The quadrupole polarizability in a Fues model of Hg⁺, from lines and sum rules

Each atom is modelled by one electron in the continuum, with the radial Hamiltonians H = −½d²/dr² + n_l(n_l − 1)/(2r²) − Z/r, whose levels are −Z²/(2(n_l + j)²) for j = 0, 1, … (atomic units). Here Hg⁺ has Z = 2, n_s = 1.7, n_d = 3.09. Such nodeless, coreless models only caricature real atoms, and the bounds are for the model. The ground state is the lowest s level, with energy E and radial function u. A state at ω above it has the strength s, the squared matrix element of r²P₂(cos θ) (quadrupole). Bound α = 2Σs/ω, from a few exact lines and the sums m_k = Σsωᵏ. Bounds are rounded outwards. Widths are taken from the printed bounds; other table entries, intermediate steps and diagnostics use unrounded values.

For Hg⁺'s d series, u = r^1.7 exp(−1.176471r) has ⟨r⟩ = 1.87000, ⟨r²⟩ = 4.29165, ⟨r³⟩ = 11.6733 and ⟨r⁴⟩ = 36.7125. There, H − E multiplies r²u by 2.352941/r − 1.76595/r². So m₀ = 36.7125/5 ≈ 7.3425, m₁ = (2.352941×11.6733 − 1.76595×4.29165)/5 ≈ 3.9775 and m₂ = 2.2676. The first line is at 2(1/1.7² − 1/3.09²) = 0.48258, with s = 2.352941^4.4×1.294498^7.18 Γ(7.79)²/(5 Γ(4.4) Γ(7.18)×1.82372^15.58) ≈ 5.063, or 69.0% of m₀. The next are 0.877 at 0.5725 and 0.305 at 0.6148.

In each ω, the summand is decreasing and convex, with a negative third derivative. So whatever strength is not in explicit lines gives a lower bound if it is put at its mean m₁/m₀, and an upper one if it is all put at the next line, Δ. With m₂, a better upper bound shares it between Δ and x = (m₂ − Δm₁)/(m₁ − Δm₀) (Radau).

With no explicit line, the mean 0.5417 gives α ≥ 2(7.3425/0.54172) ≈ 27.10, and the gap α ≤ 2(7.3425/0.48258) ≈ 30.44. Subtracting its first line before rounding, Hg⁺'s d series has m₀ = 2.280, m₁ = 1.534 and m₂ = 1.089, so the mean is 0.6730, and Radau puts 1.6143 at 0.5725 and 0.66554 at x = 0.9170. Then α ≥ 2(5.0627/0.48258 + 2.2798/0.67304) ≈ 27.75 and α ≤ 2(5.0627/0.48258 + 1.6143/0.57248 + 0.66554/0.91696) ≈ 28.08.

explicit lines | ms, given the lines | strength left (Hg⁺, d) | its mean ω | α ≥ | ≤ (Radau) | ≤ (all at Δ) | width/middle
0 | 0.5 | 7.34 | 0.542 | 27.1 | 28.2 | 30.5 | 4.0%
1 | 0.6 | 2.28 | 0.673 | 27.75 | 28.08 | 29.0 | 1.2%
2 | 0.5 | 1.40 | 0.736 | 27.85 | 28.05 | 28.61 | 0.72%
4 | 2 | 0.954 | 0.789 | 27.90 | 28.03 | 28.42 | 0.46%
8 | 2 | 0.767 | 0.821 | 27.923 | 28.021 | 28.33 | 0.35%
16 | 2 | 0.700 | 0.834 | 27.930 | 28.018 | 28.30 | 0.31%

The first line removes 70% of the width. Sixteen leave 8.0% of it, and it cannot vanish, since the continuum always stays in the remainder.

At a frequency ν, 1/ω becomes ω/(ω² − ν²). The bounds hold even past the first resonance, as long as ν stays below the remainder:
ν | first line alone | α(ν), one line | α(ν), four lines
0.24 | 27.88 | [35.63, 36.28] | [35.95, 36.17]
0.42 | 86.51 | [97.6, 100.6] | [99.17, 99.82]
0.51 | −179.5 | [−164, −150] | [−156.1, −154.5]
0.55 | −70.18 | [−49.8, 5.4] | [−19.0, −16.2]